A sum of squares for the Majorana–Hubbard model on a graph of six sites and eight bonds

The γᵢ are Hermitian, with γᵢγⱼ + γⱼγᵢ = 2δᵢⱼ, and act on 8 states, of both fermion parities. A string is a Hermitian product such as iγ₁γ₂, and squares to 1. Enclose the lowest eigenvalue E₀ of
  (a) H = iγ₁γ₂ + 3iγ₁γ₃ + 3iγ₂γ₄ + 3iγ₃γ₄ + 3iγ₃γ₅ + 3iγ₃γ₆ + 3iγ₄γ₅ + 3iγ₄γ₆ + 2γ₁γ₂γ₃γ₄
  (b) H = iγ₁γ₂ + iγ₁γ₃ + iγ₂γ₄ + iγ₃γ₄ − iγ₃γ₅ − iγ₃γ₆ − iγ₄γ₅ − iγ₄γ₆ + γ₁γ₂γ₃γ₄

Bounds are rounded outwards (lower ones down, upper ones up). Unless stated otherwise, percentages come from the rounded numbers as printed.

(a) Giving each term its own lowest eigenvalue, E₀ ≥ −24. The aim is to write the energy as a constant plus squares A†A, whose means cannot be negative. H is unchanged by the site permutation (5 6). Average the ground state over the group that this generates, and write ≃ between operators that then have equal means. Then H ≃ iγ₁γ₂ + 3iγ₁γ₃ + 3iγ₂γ₄ + 3iγ₃γ₄ + 6iγ₃γ₅ + 6iγ₄γ₅ + 2γ₁γ₂γ₃γ₄. Take
  A₁ = 10iγ₃γ₆ − 10iγ₄γ₅ + 9γ₃γ₄ − 6γ₃γ₅ − 4γ₄γ₆ − 9γ₅γ₆ − 2iγ₁γ₂γ₃γ₅ − iγ₁γ₂γ₄γ₆
    A₁†A₁ = 419 + 414γ₃γ₄γ₅γ₆ + 360iγ₄γ₆ − 200iγ₅γ₆ + 200iγ₃γ₄ + 360iγ₃γ₅ + 60γ₁γ₂γ₅γ₆ − 60γ₁γ₂γ₃γ₄ + 32iγ₁γ₂ + 28iγ₁γ₂γ₃γ₄γ₅γ₆ ≃ 419 + 360iγ₄γ₅ + 200iγ₃γ₄ + 360iγ₃γ₅ − 60γ₁γ₂γ₃γ₄ + 32iγ₁γ₂
  A₂ = 4 + 5iγ₁γ₃ + 4iγ₂γ₄ + 4γ₁γ₂γ₃γ₄ − γ₂γ₃
    A₂†A₂ = 74 + 72iγ₁γ₃ + 72iγ₂γ₄ + 72γ₁γ₂γ₃γ₄ + 10iγ₁γ₂ − 8iγ₃γ₄
Let W = 2A₁†A₁ + 5A₂†A₂, and compare it with the energy term by term:
operator | coefficient in W | in 120H
iγ₁γ₂ | 2·32 + 5·10 = 114 | 120
iγ₁γ₃ | 5·72 = 360 | 360
iγ₂γ₄ | 5·72 = 360 | 360
iγ₃γ₄ | 2·200 + 5·(−8) = 360 | 360
iγ₃γ₅ | 2·360 = 720 | 720
iγ₄γ₅ | 2·360 = 720 | 720
γ₁γ₂γ₃γ₄ | 2·(−60) + 5·72 = 240 | 240
1 | 2·419 + 5·74 = 1208 | 0
So 120H ≃ W − 1208 + 6iγ₁γ₂. As ⟨W⟩ ≥ 0 and no string's mean exceeds 1 in size, E₀ ≥ (−1208 − 6)/120 = −607/60 ≥ −10.1167.

For an upper bound, start from the state with iγ₁γ₂ = iγ₄γ₅ = iγ₃γ₆ = −1. With c = cos θ and s = sin θ, U = exp(iθG/2) has U†PU = cP + i·sPG if P anticommutes with G. Apply U in turn for
  G = iγ₄γ₆, c₁ = 4/5, s₁ = −3/5
  G = iγ₁γ₆, c₂ = 15/17, s₂ = 8/17
  G = iγ₂γ₅, c₃ = 24/25, s₃ = 7/25
Only products of the fixed strings have nonzero means in the starting state, so ⟨iγ₁γ₂⟩ = −c₂c₃ − s₁s₂s₃ = −96/125, ⟨iγ₁γ₃⟩ = −c₁s₂ = −32/85, ⟨iγ₂γ₄⟩ = −c₁s₃ = −28/125, ⟨iγ₃γ₄⟩ = s₁ = −3/5, ⟨iγ₃γ₅⟩ = ⟨iγ₄γ₆⟩ = 0, ⟨iγ₃γ₆⟩ = −c₁c₂ = −12/17, ⟨iγ₄γ₅⟩ = −c₁c₃ = −96/125, ⟨γ₁γ₂γ₃γ₄⟩ = s₁c₂c₃ + s₂s₃ = −32/85. This gives ⟨H⟩ = −96/125 + 3·(−32/85) + 3·(−28/125) + 3·(−3/5) + 3·(−12/17) + 3·(−96/125) + 2·(−32/85) = −9.544.

Hence −10.1167 ≤ E₀ ≤ −9.544, a gap of 6.0% of the trial energy's depth below the spectrum's mean (at 0). Numerically (uncertified) E₀ ≈ −10.0345, so the upper bound has 86% of the slack. Of the unrounded lower bound's slack in the ground state, in shares rounded to add up, the squares in turn hold 44%, 29%, and the leftover terms 27%.

(b) Term by term, E₀ ≥ −9. Average as before. Then H ≃ iγ₁γ₂ + iγ₁γ₃ + iγ₂γ₄ + iγ₃γ₄ − 2iγ₃γ₅ − 2iγ₄γ₅ + γ₁γ₂γ₃γ₄. Take
  A₁ = (4 − 4i)γ₃ + (4 − 2i)γ₄ − 2iγ₁ − 3iγ₅ − 3iγ₆ + γ₁γ₂γ₃ + 4γ₁γ₂γ₄ + 2γ₁γ₃γ₄ − γ₂γ₃γ₄
    A₁†A₁ = 96 + 24iγ₃γ₄ + 24iγ₁γ₃ − 24iγ₃γ₅ − 24iγ₃γ₆ + 24iγ₁γ₂ + 24γ₁γ₂γ₃γ₄ + 24iγ₂γ₄ − 24iγ₄γ₅ − 24iγ₄γ₆ ≃ 96 + 24iγ₃γ₄ + 24iγ₁γ₃ − 48iγ₃γ₅ + 24iγ₁γ₂ + 24γ₁γ₂γ₃γ₄ + 24iγ₂γ₄ − 48iγ₄γ₅
Let W = A₁†A₁:
operator | in W | in 24H
iγ₁γ₂ | 24 | 24
iγ₁γ₃ | 24 | 24
iγ₂γ₄ | 24 | 24
iγ₃γ₄ | 24 | 24
iγ₃γ₅ | −48 | −48
iγ₄γ₅ | −48 | −48
γ₁γ₂γ₃γ₄ | 24 | 24
1 | 96 | 0
So 24H ≃ W − 96. As ⟨W⟩ ≥ 0, E₀ ≥ −4.

For an upper bound, start from the state with iγ₁γ₂ = −1, iγ₃γ₅ = iγ₄γ₆ = 1. Apply U in turn for
  G = iγ₃γ₆, c₁ = 21/29, s₁ = −20/29
  G = iγ₁γ₅, c₂ = 24/25, s₂ = −7/25
Then ⟨iγ₁γ₂⟩ = −c₂ = −24/25, ⟨iγ₁γ₃⟩ = c₁s₂ = −147/725, ⟨iγ₂γ₄⟩ = ⟨iγ₃γ₆⟩ = ⟨iγ₄γ₅⟩ = 0, ⟨iγ₃γ₄⟩ = s₁ = −20/29, ⟨iγ₃γ₅⟩ = c₁c₂ = 504/725, ⟨iγ₄γ₆⟩ = c₁ = 21/29, ⟨γ₁γ₂γ₃γ₄⟩ = s₁c₂ = −96/145. This gives ⟨H⟩ = −24/25 − 147/725 − 20/29 − 504/725 − 21/29 − 96/145 = −2852/725 ≤ −3.9337.

Hence −4 ≤ E₀ ≤ −3.9337, a gap of 1.7% of the trial energy's depth below the spectrum's mean (at 0). Numerically E₀ ≈ −3.9910, so the upper bound has 86% of the slack.